The magnetization curve of the spin-3/2 Heisenberg comb with single-ion anisotropy

Each cell n ∈ ℤ has spins aₙ and bₙ of length 3/2 (ħ = 1), and

H = H₀ − h Sᶻ_total, with H₀ = Σₙ [aₙ·aₙ₊₁ + aₙ·bₙ − (aᶻₙ)² − (bᶻₙ)²].

Bound M, the ground state's Sᶻ per cell, for h ≥ 0.

Bounds on energies, M and h are rounded outwards (lower ones down, upper ones up). Widths come from the printed bounds.

Let e(h) be the ground-state energy per cell. At h = 3.5, the translates of

K = a₁·a₂ + a₁·b₁ − 0.75 (aᶻ₁)² − 0.25 (aᶻ₂)² − (bᶻ₁)² − 2.5 aᶻ₁ − aᶻ₂ − 3.5 bᶻ₁

add up to H. The lowest sectors of K begin at −10.956 for total Sᶻ = ½ (12 states), −13.083 for 3/2 (10), −12.495 for 5/2 (6) and −11.742 for 7/2 (3). So e(3.5) ≥ −13.083.

Below, L ≤ e comes in the same way from clusters of up to five spins, with the best added operator that cancels between translates. These are separate certificates, which are not printed, and L(3.5) = −12.483 improves on the bound from K. A matrix-product state with ⟨H₀⟩ ≤ ε and magnetization m (both rounded safely) gives e ≤ U = ε − hm, rounded up. Reversing all spins shows that M ≥ 0 for h > 0. A ground state at h is a trial state at h′, so (h′ − h)M ≤ U(h) − L(h′), and the best h′ on each side gives the last column. A cluster certificate proves M = 3 for h > 5.855.

h | ε | m | U | L | proved M
0 | −9.4603 | 0 | −9.4603 | −9.4688 | within ±0.0086
0.5 | −9.4603 | 0 | −9.4603 | −9.4688 | 0 to 0.018
1 | −9.4603 | 0 | −9.4603 | −9.4689 | 0 to 0.060
1.5 | −9.4603 | 0 | −9.4603 | −9.49 | 0 to 1.52
2 | −7.1698 | 1.5 | −10.1698 | −10.23 | 1.35 to 1.55
2.5 | −7.1698 | 1.5 | −10.9198 | −10.977 | 1.42 to 1.57
3 | −7.1698 | 1.5 | −11.6698 | −11.727 | 1.45 to 1.63
3.5 | −7.1698 | 1.5 | −12.4198 | −12.483 | 1.46 to 1.76
4 | −7.1698 | 1.5 | −13.1698 | −13.299 | 1.47 to 2.20
4.5 | −4.3788 | 2.1617 | −14.1064 | −14.293 | 1.62 to 2.52
5 | −3.0436 | 2.4425 | −15.2561 | −15.364 | 1.95 to 2.73
5.5 | −1.4718 | 2.742 | −16.5528 | −16.621 | 2.37 to 2.90
6 | 0 | 3 | −18 | −18 | 3

The trial energy −9.4603 exceeds L(1.5) by at most 0.0297, so M ≤ 0.0297/(1.5 − h) below 1.5. For 0 < h ≤ 1.125, this keeps M within 0 to 0.080. The trial state at h = 0 has, averaged over n, ⟨aₙ·aₙ₊₁⟩ = −2.486, ⟨aₙ·bₙ⟩ = −2.675, ⟨(aᶻₙ)²⟩ = 2.114 and ⟨(bᶻₙ)²⟩ = 2.185.

The trial states stay at m ≈ 3/2 (1/2 of saturation) from h = 2 to 4, but with U − L up to 0.1292 there, M is held only loosely. The trial state at h = 2 has, averaged over n, ⟨aᶻₙ⟩ = 0.021, ⟨bᶻₙ⟩ = 1.479, ⟨aₙ·aₙ₊₁⟩ = −2.623, ⟨aₙ·bₙ⟩ = −0.287, ⟨(aᶻₙ)²⟩ = 2.051 and ⟨(bᶻₙ)²⟩ = 2.209.

At h = 3, the rows 1.5 and 3.5 give (−9.49 + 11.6698)/1.5 ≤ M ≤ (−11.6698 + 12.483)/0.5. That interval depends on the cluster (a run of sites in the order a₁, b₁, a₂, …) as follows. The row a₁b₁a₂ beats the −13.083 of K on the same cluster, because K has only simple weights and no other added operator.

best of up to three clusters of each length, by the sum of both L | L(1.5) | L(3.5) | M(3) | width, as a part of saturation | time
a₁b₁a₂ | −10.11 | −13.053 | 1.03 to 2.77 | 58% | 0.2 s
a₁…b₂ | −10.029 | −13.029 | 1.09 to 2.72 | 54% | 0.3 s
first table (up to 5 spins) | −9.49 | −12.483 | 1.45 to 1.63 | 6.0% | 4 s

The rounded table can't prove an exactly flat plateau, but it limits how wide one can be. A state of magnetization M has ⟨H₀⟩ ≥ L + hM for every row of the first table. To be a ground state it must lie at or below every trial energy, which is possible only between the fields listed here for chosen values of M.

M | ⟨H₀⟩ ≥ | lowest h | highest h
0 | −9.4688 | 0 | (−7.1698 + 9.4688)/1.5 ≤ 1.54
1 | −7.99 | (−7.99 + 9.4603)/1 ≥ 1.47 | (−7.1698 + 7.99)/(1.5 − 1) ≤ 1.65
3/2 | −7.227 | (−7.227 + 9.4603)/1.5 ≥ 1.48 | (−4.3788 + 7.227)/(2.1617 − 1.5) ≤ 4.31
2 | −5.293 | (−5.293 + 7.1698)/(2 − 1.5) ≥ 3.75 | (−3.0436 + 5.293)/(2.4425 − 2) ≤ 5.09